Bound states of a network with four attractive vertices and three leads

The wires are AC, AH, BD, CE, CF, DF, EH, FG, GI of length 1; AB, HI of length 2. Half-infinite leads start at C (three of them). A continuous ψ has the energy ∫ψ′² + Σαψ(vertex)², with α = −3 at E and G; α = −2 at B and C; α = 0 at F and H; α = 2 at A, D and I. Count the levels λ = −κ² below the continuum, and bound them.

Bounds on λ and κ are rounded outwards (lower ones down, upper ones up), and for the supersolution κ coth κℓ is rounded down and κ/sinh κℓ up. Percentages and factors come from the printed bounds, and are rounded up.

For given vertex values, named after the vertices, the least energy is approached with ψ linear on the wires and nearly constant on the leads:

9A²/2 − B²/2 + C² + 4D² − E² + 3F² − G² + 5H²/2 + 7I²/2 − AB − 2AC − 2AH − 2BD − 2CE − 2CF − 2DF − 2EH − 2FG − 2GI − HI
= −(1/2)(B + A + 2D)² + 6(D + A/6 − F/6)² − (E + C + H)² − (G + F + I)² + (9/2)(I + 2F/9 − H/9)² + (29/6)(A − 6C/29 + F/29 − 6H/29)² + (52/29)(C − 7F/13 + 23H/52)² + (361/117)(F + 67H/361)² + (4015/1444)H².

With three negative squares, there are exactly three negative levels.

Cutting every wire at its midpoint lowers all levels, and forcing ψ = 0 at a vertex's neighbours raises the lowest. Either way, each attractive vertex is left at the centre of a star, whose κ solves one equation.

vertex | cut star | pinned star
B | κ[tanh(κ/2) + tanh(κ)] = 2, κ ≤ 1.362 | κ[coth(κ) + coth(2κ)] = 2, κ ≥ 0.742
C | κ[3 + 3 tanh(κ/2)] = 2, κ ≤ 0.53 | unbound: Σ1/ℓ = 3 ≥ 2
E, G | κ[2 tanh(κ/2)] = 3, κ ≤ 1.981 | κ[2 coth(κ)] = 3, κ ≥ 1.28

So −3.93 ≤ λ₁ ≤ −1.63.

For given vertex values, the least energy plus κ²∫ψ² is a quadratic form. Its matrix Q has the diagonal α + κ×(leads) + Σκ coth κℓ and the off-diagonals −κ/sinh κℓ. At κ = 1.45, (κ coth κℓ, κ/sinh κℓ) is (1.618, 0.720) for ℓ = 1; (1.458, 0.161) for ℓ = 2. Rounded down and applied to (2, 2, 4, 2, 28, 9, 52, 5, 8), Q gives

A: 6.694×2 − 0.161×2 − 0.720×(4 + 5) = 6.586
B: 1.076×2 − 0.161×2 − 0.720×2 = 0.39
C: 7.204×4 − 0.720×(2 + 28 + 9) = 0.736
D: 5.236×2 − 0.720×(2 + 9) = 2.552
E: 0.236×28 − 0.720×(4 + 5) = 0.128
F: 4.854×9 − 0.720×(4 + 2 + 52) = 1.926
G: 0.236×52 − 0.720×(9 + 8) = 0.032
H: 4.694×5 − 0.720×(2 + 28) − 0.161×8 = 0.582
I: 5.076×8 − 0.720×52 − 0.161×5 = 2.363

Such a positive vector with no negative row (a supersolution) makes Q positive semidefinite, so λ₁ ≥ −2.1025. In general Q has one negative pivot for each level below −κ². Take the pivots from A to I.

At κ = 1.441 they are 6.67, 1.06, 7.08, 4.73, 0.150, 4.62, 0.111, 0.984, 0.060, and at 1.44 the negative one is I's −0.046, so −2.0765 ≤ λ₁ ≤ −2.0736.
At κ = 1.419 they are 6.62, 1.02, 6.96, 4.67, 0.115, 4.54, 0.074, −0.359, 0.420, and at 1.418 the negative ones are H's −0.44 and I's −0.091, so −2.0136 ≤ λ₂ ≤ −2.0107.
At κ = 0.893 they are 5.45, 0.180, 4.28, 0.202, −0.687, −0.448, 1.23, 4.02, 3.49, and at 0.892 the negative ones are E's −0.69, F's −1.4 and I's −79, so −0.7975 ≤ λ₃ ≤ −0.7956.

Against those upper bounds, κ² of the deepest cut stars overstates the binding energies by at most 90%, 96% and a factor of 2.4, and the supersolution, with κ set just above the numerical ground state's, overstates the first by at most 1.4%.